Contact forces on a line: energy bounds for AABB and AAABB with masses 6 : 1

Particles on a continuous line, at zero total momentum, have H = Σpᵢ²/2mᵢ − Σgᵢⱼ δ(xᵢ − xⱼ), with ħ = 1, masses m_A = 6 and m_B = 1, and couplings g_AA = 1, g_AB = 3 and g_BB = 0. Like particles are bosons. Bound the bottom E of the spectrum of AABB and AAABB, and test its stability.

Bounds given as decimals are rounded outwards (lower ones down, upper ones up), and decimal values of ε down. Percentages come from the printed numbers.

Pairs. If the kinetic energy is shared out as Σaᵢⱼpᵢⱼ², with pᵢⱼ conjugate to xᵢ − xⱼ, each attractive pair contributes at least −g²/4a. With μ the reduced mass, the naive a = 1/[2μ(N − 1)], for N particles, drops the pairs' overall motion, and Hall and Post's a = (mᵢ + mⱼ)/(2μΣm) does not. Their optimized version also mixes spectators' momenta into each pᵢⱼ (particles are numbered alphabetically). Percentages are gaps to the best upper bound, relative to its size.
For AABB, the attractive pairs AA and AB get a = (1/18, 7/36) and E ≥ −9/2 + 4 × (−81/7) = −711/14 (103%), or a = (1/7, 7/24) and E ≥ −7/4 + 4 × (−54/7) = −913/28 (30%). With p₁₂ = (p₁ − p₂)/2 and p₁₃ = (p₁ − p₃)/2 + (49/192)p₂ + (11/32)p₄, the shares can be a = (0.082514, 0.35108), rounded down, and E ≥ −28.67 (15%).
For AAABB, the attractive pairs AA and AB get a = (1/24, 7/48) and E ≥ 3 × (−6) + 6 × (−108/7) = −774/7 (111%), or a = (1/10, 49/240) and E ≥ 3 × (−5/2) + 6 × (−540/49) = −7215/98 (41%). With p₁₂ = (p₁ − p₂)/2 and p₁₄ = (p₁ − p₄)/2 + (7/30)(p₂ + p₃) + (3/10)p₅, the shares can be a = (0.061865, 0.25969), rounded down, and E ≥ −64.11 (22%).

Orderings. Cut space into the orderings of the particles, and split each contact's g into shares y and y′ for the two orderings that meet there. In one ordering, give the particles numbers u that step up by y from left to right. Completing the squares |∂ᵢΨ + 2mᵢuᵢΨ|², with Σmu shifted to 0, absorbs those shares and leaves the energy ε = −2[Σmu² − (Σmu)²/Σm], so E ≥ min ε. One choice is y = g/2. Another is Barta's, 2mᵢuᵢ = −∂ᵢ ln ψ for ψ = exp(−Σκᵢⱼ|xᵢ − xⱼ|) with κ = μg, and then ε is ψ's local energy. Mirror images are counted together.
For AABB, κ = 3 (AA), 18/7 (AB) and 0 (BB).
ordering | ε for y = g/2 | 2mu from ψ | its ε
AABB | −12 | −57/7, −15/7, 36/7, 36/7 | −453/14
ABAB | −495/7 | −57/7, 0, 3, 36/7 | −39/2
ABBA | −54 | −57/7, 0, 0, 57/7 | −1083/98
BAAB | −55/4 | −36/7, −3, 3, 36/7 | −2739/98
Halving is limited by ABAB, where u = (0, 3/2, 3, 9/2) and E ≥ −2[153/2 − 24²/14] = −495/7 (183%). Barta's choice is limited by AABB, and gives E ≥ −453/14 (29%).
For AAABB, κ = 3 (AA), 18/7 (AB) and 0 (BB).
ordering | ε for y = g/2 | 2mu from ψ | its ε
AAABB | −102/5 | −78/7, −36/7, 6/7, 54/7, 54/7 | −3534/49
AABAB | −1119/10 | −78/7, −36/7, 18/7, 6, 54/7 | −2382/49
AABBA | −438/5 | −78/7, −36/7, 18/7, 18/7, 78/7 | −1446/49
ABAAB | −4099/40 | −78/7, −18/7, 0, 6, 54/7 | −2274/49
ABABA | −225 | −78/7, −18/7, 0, 18/7, 78/7 | −1338/49
BAAAB | −22 | −54/7, −6, 0, 6, 54/7 | −3210/49
Halving is limited by ABABA, where u = (0, 3/2, 3, 9/2, 6) and E ≥ −2[585/2 − 60²/20] = −225 (330%). Barta's choice is limited by AAABB, and gives E ≥ −3534/49 (38%).

Best shares. Maximizing min ε, with y + y′ ≥ g at each contact, is a convex problem, whose solution is rounded here. The last column compares its multipliers with the orderings' probabilities in the best one-term trial state, each rounded so that they add up to 1. For AABB:
ordering | y | ε | probability
AABB | 0.5, 2.39, 0 | −25.40 | 0.346 / 0.305
ABAB | 0.81, 0.61, 1.97 | −25.38 | 0.282 / 0.315
ABBA | 1.03, 0, 1.03 | −25.47 | 0.057 / 0.084
BAAB | 2.19, 0.5, 2.19 | −25.32 | 0.315 / 0.296
So E ≥ −25.47, and with six decimals in y, E ≥ −25.37 (1.5%, 0.06 s).
For AAABB:
ordering | y | ε | probability
AAABB | 0.5, 0.5, 3.13, 0 | −53.44 | 0.254 / 0.204
AABAB | 0.5, 1.58, −0.13, 2.64 | −53.76 | 0.189 / 0.191
AABBA | 0.5, 1.79, 0, 0.36 | −53.12 | 0.075 / 0.103
ABAAB | 0.06, 1.42, 0.5, 2.8 | −53.50 | 0.208 / 0.229
ABABA | 0.2, 1.21, 1.21, 0.2 | −53.58 | 0.043 / 0.061
BAAAB | 2.94, 0.5, 0.5, 2.94 | −53.34 | 0.231 / 0.212
So E ≥ −53.76, and with six decimals in y, E ≥ −53.47 (2.1%, 0.03 s).

Upper bounds. The state exp(−Σ c × gap between neighbours) is continuous if each rate c depends only on the two groups that the gap separates, and an ordering then has weight Π1/c, as does its mirror image.
For AABB, ψ has c = 57/7 (A|ABB), 36/7 (B|AAB), 72/7 (AA|BB) and 57/7 (AB|AB), and the weighted mean of its ε gives E ≤ −24.39. Rates (9.2, 4.9, 9.6, 9.3) give −24.84, and a sum of six such terms gives −25.00 (2.1 s).
For AAABB, ψ has c = 78/7 (A|AABB), 54/7 (B|AAAB), 114/7 (AA|ABB), 96/7 (AB|AAB) and 108/7 (BB|AAA), and the weighted mean of its ε gives E ≤ −50.75. Rates (13, 7, 18, 15, 14) give −52.08, and a sum of six such terms gives −52.37 (1.6 s).

Result. The same method bounds the fragments, whose energies are the break-up thresholds. For AABB, −25.37 ≤ E ≤ −25.00. The thresholds obey E(AAB) ≥ −13.14, E(ABB) ≥ −7.76, E(AB) + E(AB) ≥ −7.72 and E(BB) + E(AA) ≥ −1.50, so AABB is stable by at least 11. For AAABB, −53.47 ≤ E ≤ −52.37. The thresholds obey E(AAAB) ≥ −29.01, E(AABB) ≥ −25.37, E(AAB) + E(AB) ≥ −17.00 and E(ABB) + E(AA) ≥ −9.26, and the rest are no lower than the last, so AAABB is stable by at least 23.